Two-sided bounds on the π ionization energies of chrysene

Chrysene, C₁₈H₁₂, has the SMILES c1ccc2c(c1)ccc1c3ccccc3ccc21, whose order numbers its heavy atoms. It is held planar, with these (y, z) in Å and their images under (y, z) → (−y, −z): C1 (−0.07, 4.67), C2 (1.24, 4.16), C3 (1.46, 2.79), C4 (0.38, 1.87), C5 (−0.95, 2.40), C6 (−1.14, 3.81), C7 (−2.05, 1.51), C8 (−1.87, 0.15), C9 (−0.56, −0.43). Hydrogens lie on the outer bisectors, with C–H = 1.09 Å. Ĥ is the Coulomb Hamiltonian of 4 of its 18 valence π electrons (116 electrons in all are frozen) in 11 orbitals: π₈² π₉² of Hartree–Fock (RHF) in 6-31G, and the 9 virtual π combinations closest to the STO-3G space. Its rounded integrals define a finite-basis problem, not the continuum one. Energies are in eV, with totals counted from E(RHF) = −688.416 Eh. The Fock levels are π₈ −7.89 (11% each on C10 and C4), π₉ −7.26 (14% each on C16 and C7), π₁₀ 3.88 (14% each on C16 and C7), π₁₁ 4.65 (12% each on C10 and C4), π₁₂ 5.60, π₁₃ 7.02, π₁₄ 7.60 (11% each on C11 and C3), π₁₅ 9.43 (16% each on C16 and C7), π₁₆ 10.39 (12% each on C1 and C13), π₁₇ 12.85 (11% each on C15 and C5) and π₁₈ 14.51 (12% each on C18 and C9). Percentages are uncertified weights of orbitals on atoms and, below, of vectors in excitations i → a of the RHF determinant (only the largest are listed).

ψ is the lowest of 620 ¹Ag states (in C₂h). Bound the vertical ionization energies I₁ ≤ I₂ ≤ …, counted within each symmetry, to ²Au states of C₁₈H₁₂⁺ in the same orbitals, with trial spaces of up to n + 1 holes and n particles (1h, 2h1p, …) and sharp floors under higher levels. Bounds are rounded outwards. Widths are taken from the printed bounds; other table entries, intermediate steps and diagnostics use unrounded values.

As exceptions, the intervals for I + ε and comparisons between bounds come from the printed numbers. In the tables, the Ritz value θ₁ is an upper bound, and so is rounded up.

A converged Temple bound fixes ψ's energy at −0.4942. Counted from there, Ritz values θ_j are upper bounds on I_j. Let W be the Gram matrix of their residuals, with W₁₁ = σ₁². Let β_m be level m + 1, rounded down after an untimed diagonalization and proved by a Cholesky factorization, so that I_(m+1) ≥ β_m. If θ_m < β_m, the eigenvalues of the m×m matrix θ_j δ_jk − W_jk/√((β_m − θ_j)(β_m − θ_k)) are lower bounds on I₁ to I_m (Lehmann; Temple for m = 1).

²Au has 220 states, beginning with 98% π₉ hole, 98% π₈ hole, 81% π₉² → π₁₂ and 80% π₈ π₉ → π₁₂, and β₁ = 8.07, β₂ = 15.94 and β₃ = 16.46. The bare π₉ hole has θ = 7.256 + 0.494, and 8.3% of its variance is from 2h1p terms; its largest part is 16% π₈ π₉² → π₁₀ π₁₁. At 3h2p, θ₁ = 7.458, θ₂ = 8.080, W₁₁ = 0.1061, W₂₂ = 0.1012 and |W₁₂| = 0.0008432. Temple gives I₁ ≥ 7.458 − 0.1061/(8.07 − 7.458) ≈ 7.28. For m = 2 the diagonal is 7.458 − 0.1061/8.482 = 7.45 and 8.080 − 0.1012/7.860 = 8.07, and the coupling 0.0008432/√(8.482×7.860) = 0.000103, so I₁ ≥ 7.44 and I₂ ≥ 8.06.
space | size | ms | θ₁ | σ₁ | I₁ ≥ (m = 1) | I₁ ≥ (m = 2) | I₁ ≥ (m = 3) | I₂ without β₁
1h | 2 | 0.5 | 7.75 | 2.58 | −13.03 | 6.93 | – | [7.50, 8.38]
2h1p | 18 | 0.4 | 7.71 | 2.45 | −8.52 | 6.97 | −46.85 | [7.54, 8.34]
3h2p | 100 | 1 | 7.458 | 0.326 | 7.284 | 7.445 | 7.445 | [8.068, 8.081]
At 1h, m = 2 is 25 times as tight as Temple.

The best bounds, including those from β, compare with Koopmans' theorem (ε is the Fock level, as rounded) as follows, for the distinct tabulated levels enclosed to within 2 eV:
state | largest part | I | width/I | Koopmans' −ε | I + ε
1 ²Au | 98% π₉ hole | [7.445, 7.458] | 0.17% | 7.26 | [0.185, 0.198]
2 ²Au | 98% π₈ hole | [8.07, 8.081] | 0.14% | 7.89 | [0.180, 0.191]